Three spinless fermions in a triple well, in one dimension

Three spinless fermions (ħ = m = 1) move in the continuum on the whole line, in the potential v(x) = −4 exp(−(x + 2.5)²) − 4 exp(−x²) − 4 exp(−(x − 2.5)²). They have the Rydberg-dressed repulsion w(r) = 1/[1 + (r/2)⁶]. E is the lowest level, and E′ the second level.

Bounds, including those on v and orbital energies, are rounded outwards (lower ones down, upper ones up). Gaps come from the printed numbers.

Cutting the line at ±12 with Neumann conditions can only lower E, and v ≥ −0.001 outside. With one, two or three particles out there, their repulsion dropped and the rest bounded as below, the energy is at least −5.723 − 0.001 = −5.724, −2.984 − 2 × 0.001 = −2.986 or −3 × 0.001 = −0.003. So a lower bound for |x| < 12 holds on the whole line, up to −5.724.

Inside the cuts, orbitals 1 to 6 have energies of at least −2.984, −2.841, −2.714, −1.318, −0.851, −0.298. Dropping w gives E ≥ −2.984 − 2.841 − 2.714 = −8.539.

A preliminary trial state gives E ≤ −7.9. Bazley's inequality w ≥ P[P(w + c)⁻¹P]⁻¹P − c holds for any projection P and shift c > 0. If P keeps the orbital products with energy under the cutoff −7.9 + 3c, all others stay at or above −7.9, and a finite matrix gives the bound. Projected singly, the pairs in the orbitals (1,2,3), even or odd under exchange, would trade means for harmonic means:
pair | number | ⟨w⟩ | 1/⟨1/(w + 0.2)⟩ − 0.2
(1,2) odd | 1 | 0.406 − 0.216 ≈ 0.190 | 0.090
(1,3) odd | 1 | 0.514 − 0.188 ≈ 0.326 | 0.201
(2,3) odd | 1 | 0.432 − 0.267 ≈ 0.165 | 0.065
First order is about −8.539 + 0.190 + 0.326 + 0.165 ≈ −7.858. The cutoff −7.3 keeps one state and gives −8.116. The best trial state's main configurations in the first eight orbitals have these uncertified weights.
orbitals | energy | in that matrix's lowest state | in the best trial state
(1,2,3) | −2.984 − 2.841 − 2.714 = −8.539 | 1.0000 | 0.9766
(1,3,4) | −2.984 − 2.714 − 1.318 = −7.016 | left out | 0.0129
(2,3,5) | −2.841 − 2.714 − 0.851 = −6.406 | left out | 0.0048
(1,2,5) | −2.984 − 2.841 − 0.851 = −6.676 | left out | 0.0033
(1,3,6) | −2.984 − 2.714 − 0.298 = −5.996 | left out | 0.0008
(3,4,5) | −2.714 − 1.318 − 0.851 = −4.883 | left out | 0.0004
(2,4,6) | −2.841 − 1.318 − 0.298 = −4.457 | left out | 0.0002
all others | – | under 0.0005 | 0.0010

Rayleigh–Ritz with walls at ±12 gives upper bounds, and gaps are relative to w's effect, 0.633.
c | cutoff | Neumann states | lower | upper | gap | time
0.2 | −7.3 | 1 | −8.12 | −7.85 | 43% | 20 ms
0.3 | −7 | 3 | −8.06 | −7.87 | 30% | 30 ms
0.7 | −5.8 | 12 | −7.924 | −7.899 | 3.9% | 30 ms
1 | −4.9 | 35 | −7.914 | −7.901 | 2.1% | 40 ms
1.5 | −3.4 | 93 | −7.9090 | −7.9052 | 0.60% | 50 ms
2 | −1.9 | 252 | −7.9078 | −7.9054 | 0.38% | 70 ms
3 | 1.1 | 864 | −7.90652 | −7.90594 | 0.092% | 0.34 s
So −7.90652 ≤ E ≤ −7.90594. Removing particles in turn leaves two particles in [−5.72230, −5.72229], costing 2.18364 to 2.18423, then one particle in [−2.98372, −2.98371], costing 2.73857 to 2.73859.

The same method encloses the other states.
state | bound without w (inside the cuts) | main orbitals and weight | lower | upper | minus E
second level | −7.143 | (1,2,4), 73% | −6.26908 | −6.26863 | [1.63686, 1.63789]
third level | −7.016 | (1,3,4), 49% | −6.00055 | −5.99996 | [1.90539, 1.90656]

Other repulsions give:
w | E | E′ − E
0.1/[1 + (r/2)⁶] | [−8.47016, −8.47012] | [1.43743, 1.43751]
0.25/[1 + (r/2)⁶] | [−8.37094, −8.37075] | [1.48691, 1.48726]
0.5/[1 + (r/2)⁶] | [−8.21074, −8.21007] | [1.54839, 1.54957]
1.5/[1 + (r/2)⁶] | [−7.6254, −7.6207] | [1.6941, 1.7022]